The fourth gap of the optical superlattice −2 cos 2x − 4 cos 4x

An atom on the infinite line has H = −d²/dx² + V with V = −2 cos 2x − 4 cos 4x, of period π, in recoil units. Bound the gap between bands 4 and 5.

Bounds are rounded outwards (lower ones down, upper ones up). Percentages, and bounds on the gap for this V, come from the printed numbers.

V is even, so by Floquet theory gap n lies between the levels aₙ and bₙ that grow out of cos nx and sin nx. Here they are a₄ and b₄, of period π. Adding the amplitudes gives V ≥ v = −6.

a₄ is the third level among 1, cos 2x, cos 4x, …, where
V × 1 = −2 cos 2x − 4 cos 4x
V cos 2x = −1 − 2 cos 2x − cos 4x − 2 cos 6x
V cos 4x = −2 − cos 2x − cos 6x − 2 cos 8x
V cos 6x = −2 cos 2x − cos 4x − cos 8x − 2 cos 10x
V cos 8x = −2 cos 4x − cos 6x − cos 10x − 2 cos 12x
Twice the mean of f(H − E)g, for f and g up to cos 8x, is the matrix

  [−2E, −2, −4, 0, 0]
  [−2, 2 − E, −1, −2, 0]
  [−4, −1, 16 − E, −1, −2]
  [0, −2, −1, 36 − E, −1]
  [0, 0, −2, −1, 64 − E]

At E = 16.3997 its pivots in Gaussian elimination (exact in sign) are −32.8, −14.3, 0.128, 13.6 and −0.00229. As three are negative, min–max gives a₄ < 16.3997. On the omitted waves H − E ≥ q² + v − E, where q ≥ 10 is the wave number. So the Schur complement is at least the matrix minus Σ uuᵀ/(q² + v − E), with u each wave's column of couplings. For the lower bound take E = 16.3994:

omitted | u | denominator
cos 10x | (0, 0, 0, −2, −1) | 100 − 6 − 16.3994 = 77.6006
cos 12x | (0, 0, 0, 0, −2) | 144 − 6 − 16.3994 = 121.6006

The entries that change are
(4, 4): 19.6006 − 4/77.6006 ≈ 19.54905
(4, 5): −1 − 2/77.6006 ≈ −1.02577
(5, 5): 47.6006 − 1/77.6006 − 4/121.6006 ≈ 47.55482

The pivots become −32.8, −14.3, 0.128, 13.6 and 0.00102. As only two are negative, a₄ ≥ 16.3994.

b₄ is the second level among sin 2x, sin 4x, sin 6x, …, where
V sin 2x = 2 sin 2x − sin 4x − 2 sin 6x
V sin 4x = −sin 2x − sin 6x − 2 sin 8x
V sin 6x = −2 sin 2x − sin 4x − sin 8x − 2 sin 10x
V sin 8x = −2 sin 4x − sin 6x − sin 10x − 2 sin 12x
V sin 10x = −2 sin 6x − sin 8x − sin 12x − 2 sin 14x
Up to sin 10x the matrix is

  [6 − E, −1, −2, 0, 0]
  [−1, 16 − E, −1, −2, 0]
  [−2, −1, 36 − E, −1, −2]
  [0, −2, −1, 64 − E, −1]
  [0, 0, −2, −1, 100 − E]

At E = 15.982 its pivots are −9.98, 0.118, 15.0, 0.0994 and −2.97. As two are negative, b₄ < 15.982. For the lower bound take E = 15.9819:

omitted | u | denominator
sin 12x | (0, 0, 0, −2, −1) | 144 − 6 − 15.9819 = 122.0181
sin 14x | (0, 0, 0, 0, −2) | 196 − 6 − 15.9819 = 174.0181

The entries that change are
(4, 4): 48.0181 − 4/122.0181 ≈ 47.98532
(4, 5): −1 − 2/122.0181 ≈ −1.01639
(5, 5): 84.0181 − 1/122.0181 − 4/174.0181 ≈ 83.98692

The pivots become −9.98, 0.118, 15.0, 0.123 and 12.7. As only one is negative, b₄ ≥ 15.9819.

So 0.4174 ≤ a₄ − b₄ ≤ 0.4178. With other numbers of waves in each sector:

waves | b₄ | a₄ | uncertainty/gap | time
3 | [15.969, 16.068] | [16.37, 16.53] | 62% | 2 ms
4 | [15.98192, 15.98218] | [16.387, 16.485] | 24% | 2 ms
5 | [15.981933, 15.981994] | [16.39940, 16.39970] | 0.086% | 2 ms
6 | [15.98193590, 15.98193599] | [16.399416, 16.399478] | 0.015% | 2 ms
7 | [15.98193590, 15.98193592] | [16.39941925, 16.39941935] | 2.9×10⁻⁵% | 2 ms

The gap therefore lies in [0.41748333, 0.41748345].

Perturbatively, a₄ − b₄ is about twice the amplitude for scattering from wave number −4 to 4. Keeping only forward steps:
−4 → −2 → 0 → 2 → 4: (−1)×(−1)×(−1)×(−1)/(12×16×12) ≈ 0.000434
−4 → −2 → 0 → 4: (−1)×(−1)×(−2)/(12×16) ≈ −0.0104
−4 → −2 → 2 → 4: (−1)×(−2)×(−1)/(12×12) ≈ −0.0139
−4 → 0 → 2 → 4: (−2)×(−1)×(−1)/(16×12) ≈ −0.0104
−4 → 0 → 4: (−2)×(−2)/16 ≈ 0.250
Twice their sum is about 0.431, which is 1.03 times the true value.

Changing one amplitude:

amplitude of cos 4x | a₄ − b₄
4 | [0.549, 0.550]
0 | [0.000862, 0.000863]
−2 | [0.0899, 0.0900]
−4 | [0.417, 0.418]
−8 | [1.67, 1.68]
−12 | [3.50, 3.51]